Cutting the anion of heptafulvalene into fragments: lower bounds in the Hubbard model

The neutral parent is C₁₄H₁₂, with the SMILES C1=CC=CC(=C2C=CC=CC=C2)C=C1. Its 14 carbons, numbered in that order, have one π orbital each, and the 15 bonds are 1–2–…–12, 13–14, 1–14, 5–13 and 6–12. The Hamiltonian is H = −Σ tᵢⱼhᵢⱼ + U Σ nᵢ↑nᵢ↓, where hᵢⱼ = Σσ (c†ᵢσ cⱼσ + h.c.) hops along a bond. The hopping tᵢⱼ is 1.1 on 1–2, 3–4, 5–6, 7–8, 9–10, 11–12 and 13–14, and 0.9 on the other bonds, with U = 4.

We bound E₀, the lowest energy of this finite lattice model with 15 π electrons, using interacting pieces of at most seven atoms.

Bounds are rounded outwards (lower ones down, upper ones up, after a tiny safety margin that can shift even round values). Gaps and percentages come from the printed numbers.

From above, the best determinant found gives −3.595 and a matrix-product state of bond dimension 200 gives E₀ ≤ −5.563, with a hopping energy of −14.5. For a lower bound, put xᵢ = nᵢ − 1 and qᵢ = xᵢ²/2. Since Σxᵢ = 1, the on-site terms equal 4Σqᵢ + 2, and any multiple μ(Σxᵢ − 1) can be subtracted. If H is cut into pieces, E₀ is at least the sum of their lowest eigenvalues, each taken over all electron numbers N and spins S (Anderson's bound).

Start with the bonds. Each term is shared equally among those of the 15 pieces that contain it. Here μ = 2.4, which leaves a constant of 4.4. Like pieces share a row.

piece | how many | N, S | energy ≥
−1.1h₁₂ + 2(q₁ + q₂) − 1.2(x₁ + x₂) | 6 | 2, 0 | −1.417
−0.9h₁,₁₄ + 2(q₁ + q₁₄) − 1.2(x₁ + x₁₄) | 4 | 3, 1/2 | −1.101
−0.9h₄₅ + 2q₄ + (4/3)q₅ − 1.2x₄ − 0.8x₅ | 4 | 2, 0 | −1.167
−1.1h₅₆ + (4/3)(q₅ + q₆) − 0.8(x₅ + x₆) | 1 | 2, 0 | −1.633

So E₀ ≥ 4.4 − 6×1.417 − 4×1.101 − 4×1.167 − 1.633 = −14.807. The pieces' ground states disagree: ⟨q₁⟩ is 0.147 in {1, 2} but 0.250 in {1, 14} (the symmetry-averaged trial state has 0.121). Moving a little of a term to the piece where it contributes the higher energy raises the sum.

The next table tunes the shares, then adds a free-electron piece that spans the whole graph (its minimum is −Σ|one-electron levels|), and then lets overlapping pieces trade terms Sᵢ·Sⱼ, xᵢxⱼ and longer hops that cancel in the sum. Each entry has its own tuned μ. A linking piece is a bond that those rings miss, with its neighbours if that makes at most six.

pieces | how many | atoms in each | equal | tuned | free piece | trades | gap/hopping energy | seconds
bonds | 15 | 2 | −14.713 | −14.482 | −10.870 | −10.870 | 37% | 1.3
stars (an atom and its neighbours) | 14 | 3–4 | −8.809 | −8.100 | −8.100 | −7.892 | 16% | 2.0
connected triples | 18 | 3 | −9.436 | −8.662 | −8.505 | −8.205 | 18% | 2.2
heptagons with linking pieces | 3 | 6–7 | −6.664 | −6.077 | −6.077 | −6.046 | 3.3% | 85
connected sets of four | 24 | 4 | −9.174 | −7.478 | −7.478 | −7.086 | 11% | 5.5
bonds with all their neighbours | 15 | 4–6 | −8.593 | −7.317 | −7.317 | −6.909 | 9.3% | 17

For the heptagons with linking pieces, the three steps remove 53%, 0% and 3% of the equal shares' gap.

Here is a whole certificate on the heptagons with linking pieces, with the shares from the column “tuned” rounded. Here μ = 1.13, which leaves a constant of 3.13. Copies are images under the symmetries of H. A piece's slack is its mean in the symmetry-averaged trial state less its bound.

piece | copies | N, S | energy ≥ | slack
−1.1(h₁₂ + h₃₄ + h₁₃,₁₄) − 0.9(h₁,₁₄ + h₂₃) − 0.6(h₄₅ + h₅,₁₃) + 4(q₁ + q₂ + q₃ + q₁₄) + 3.72(q₄ + q₁₃) + 1.09q₅ − 1.13(x₁ + x₂ + x₃ + x₁₄) − 1.06(x₄ + x₁₃) − 0.2x₅ | 2 | 8, 1 | −3.806 | 0.120
−0.3(h₄₅ + h₅,₁₃ + h₆₇ + h₆,₁₂) − 1.1h₅₆ + 0.28(q₄ + q₇ + q₁₂ + q₁₃) + 2.91(q₅ + q₆) − 0.07(x₄ + x₇ + x₁₂ + x₁₃) − 0.93(x₅ + x₆) | 1 | 6, 0 | −1.600 | 0.279

So E₀ ≥ 3.13 − 2×3.806 − 1.600 = −6.082. The slacks of all copies add up to 0.519, which is this certificate's gap, and 54% of that lies in the piece on {4, 5, 6, 7, 12, 13}. The best entry in the table of all the cuts gives −6.046 ≤ E₀ ≤ −5.563.